Rydberg blockade on a 14-site patch of the Lieb lattice, at detuning Δ = 0

14 atoms sit on a square grid of spacing 1 (dots are empty):
  .  .  .  1  .  .
  .  2  3  4  5  6
  .  7  .  8  .  .
  9 10 11 12  .  .
  . 13  .  .  .  .
  . 14  .  .  .  .
A radius of 1.6 blockades 24 pairs: 1–3, 1–4, 1–5, 2–3, 2–7, 3–4, 3–7, 3–8, 4–5, 4–8, 5–6, 5–8, 7–9, 7–10, 7–11, 8–11, 8–12, 9–10, 9–13, 10–11, 10–13, 11–12, 11–13, 13–14. No such pair may be doubly excited. In units of half the Rabi frequency, H = −Σ σˣᵢ − Δk on the allowed configurations, where k counts excited atoms and Δ = 0. Bound the lowest energy E₀.

Bounds, including those on Hψ/ψ, ⟨k⟩ and the cliques' levels, are rounded outwards (lower ones down, upper ones up). Widths come from the printed bounds.

Keeping the blockade only inside the cliques {1,4,5}, {2,3,7}, {6}, {8,11,12}, {9,10,13}, {14} enlarges the space, which can only lower the energy. Each clique is then a superatom whose drive grows as √size, with lowest level −√3 > −1.733 and −√1 = −1, so E₀ ≥ −4×1.733 − 2×1 = −8.932.

Off-diagonal elements are ≤ 0, so E₀ ≥ min Hψ/ψ for any ψ > 0 (Barta). The N(k) configurations with k excitations leave at most F(k) atoms free to be excited. Take ψ = 0.65ᵏ. Then Hψ/ψ (last column) is lowest for an excited set that leaves the most free:
k | N | such a set | its free atoms | F | −k/0.65 − 0.65F ≥
0 | 1 | {} | {1…14} | 14 | −9.1
1 | 14 | {6} | {1,2,3,4,7…14} | 12 | −9.34
2 | 67 | {6,14} | {1,2,3,4,7…12} | 10 | −9.58
3 | 138 | {1,2,6} | {8…14} | 7 | −9.17
4 | 132 | {1,2,6,14} | {8…12} | 5 | −9.41
5 | 56 | {1,2,6,9,14} | {8,11,12} | 3 | −9.65
6 | 8 | {1,2,6,8,9,14} | {} | 0 | −9.24
So this ψ gives E₀ ≥ −9.65. From above, ψ = 0.6ᵏ weights the rows by N×0.36ᵏ ≈ 1, 5.04, 8.68, 6.44, 2.22, 0.339, 0.0174. The unrounded weights give ⟨k⟩ ≥ 2.207, so E₀ ≤ −(2/0.6)⟨k⟩ ≤ −7.35.

Now let ψ be any function of k. Barta gives E₀ ≥ −9.38 if every ratio r(k) = ψ(k+1)/ψ(k) has F(k)r(k) ≤ 9.38 − k/r(k−1). Rounding each down:
  r(0) = 9.38/14 → 0.67
  r(1) = (9.38 − 1/0.67)/12 → 0.6572
  r(2) = (9.38 − 2/0.6572)/10 → 0.6336
  r(3) = (9.38 − 3/0.6336)/7 → 0.6635
  r(4) = (9.38 − 4/0.6635)/5 → 0.6702
  r(5) = (9.38 − 5/0.6702)/3 → 0.6398
and finally 9.38 − 6/0.6398 ≈ 0.0021 ≥ 0. This is a tridiagonal eigenproblem with squared off-diagonals (k+1)F(k) = 14, 24, 30, 28, 25, 18. Rayleigh's upper bound replaces F(k) by its mean (k+1)N(k+1)/N(k), giving 14, 2²×67/14 ≈ 19.1, 3²×138/67 ≈ 18.5, 4²×132/138 ≈ 15.3, 5²×56/132 ≈ 10.6, 6²×8/56 ≈ 5.14.

Or each excited atom brings its own factor:
atoms | neighbours | factor | true occupation ≈
6, 14 | 6: {5} | 0.88 | 0.43
2 | 2: {3,7} | 0.73 | 0.36
12 | 12: {8,11} | 0.58 | 0.27
1, 9 | 1: {3,4,5} | 0.62 | 0.24
4, 10 | 4: {1,3,5,8} | 0.62 | 0.14
5, 13 | 5: {1,4,6,8} | 0.48 | 0.05
3, 7 | 3: {1,2,4,7,8} | 0.48 | 0.05
8, 11 | 8: {3,4,5,11,12} | 0.58 | 0.09
Of the 416 configurations, none is worse than the first of these three:
  {4,6,7,12,13} excited, none free: −1/0.62 − 1/0.88 − 2/0.48 − 1/0.58 ≥ −8.641
  {1,6,7,12,13} excited, none free: −1/0.62 − 1/0.88 − 2/0.48 − 1/0.58 ≥ −8.641
  {1,6,7,8,13} excited, none free: −1/0.62 − 1/0.88 − 2/0.48 − 1/0.58 ≥ −8.641
So E₀ ≥ −8.641, against −9.65 with one factor.

Barta's and Rayleigh's bounds, each optimized separately, with parameters counted after symmetry and widths relative to the 7.7257 that driving provably gains:
  ψ(k), from the two tridiagonal eigenvalues (6 parameters): [−9.3794, −7.3876], 26%
  a factor per excited atom (8 parameters): [−8.6223, −7.7044], 12%
  × a function of k (13 parameters): [−8.2816, −7.7082], 7.4%
  × a factor per free atom (18 parameters): [−7.8300, −7.7246], 1.4%
  × pair factors at distance 2 in the blockade graph (32 parameters, 0.1 s): [−7.7947, −7.7249], 0.90%
  eigenvector (all 416 configurations): [−7.7258, −7.7257]

Eigenvectors also give E₀ ≥ −7.1114 at Δ = −0.25 and −8.4188 at 0.25. By concavity in Δ, the ground state's ⟨k⟩ lies between 4(7.7257 − 7.1114) = 2.4572 and 4(8.4188 − 7.7257) = 2.7724.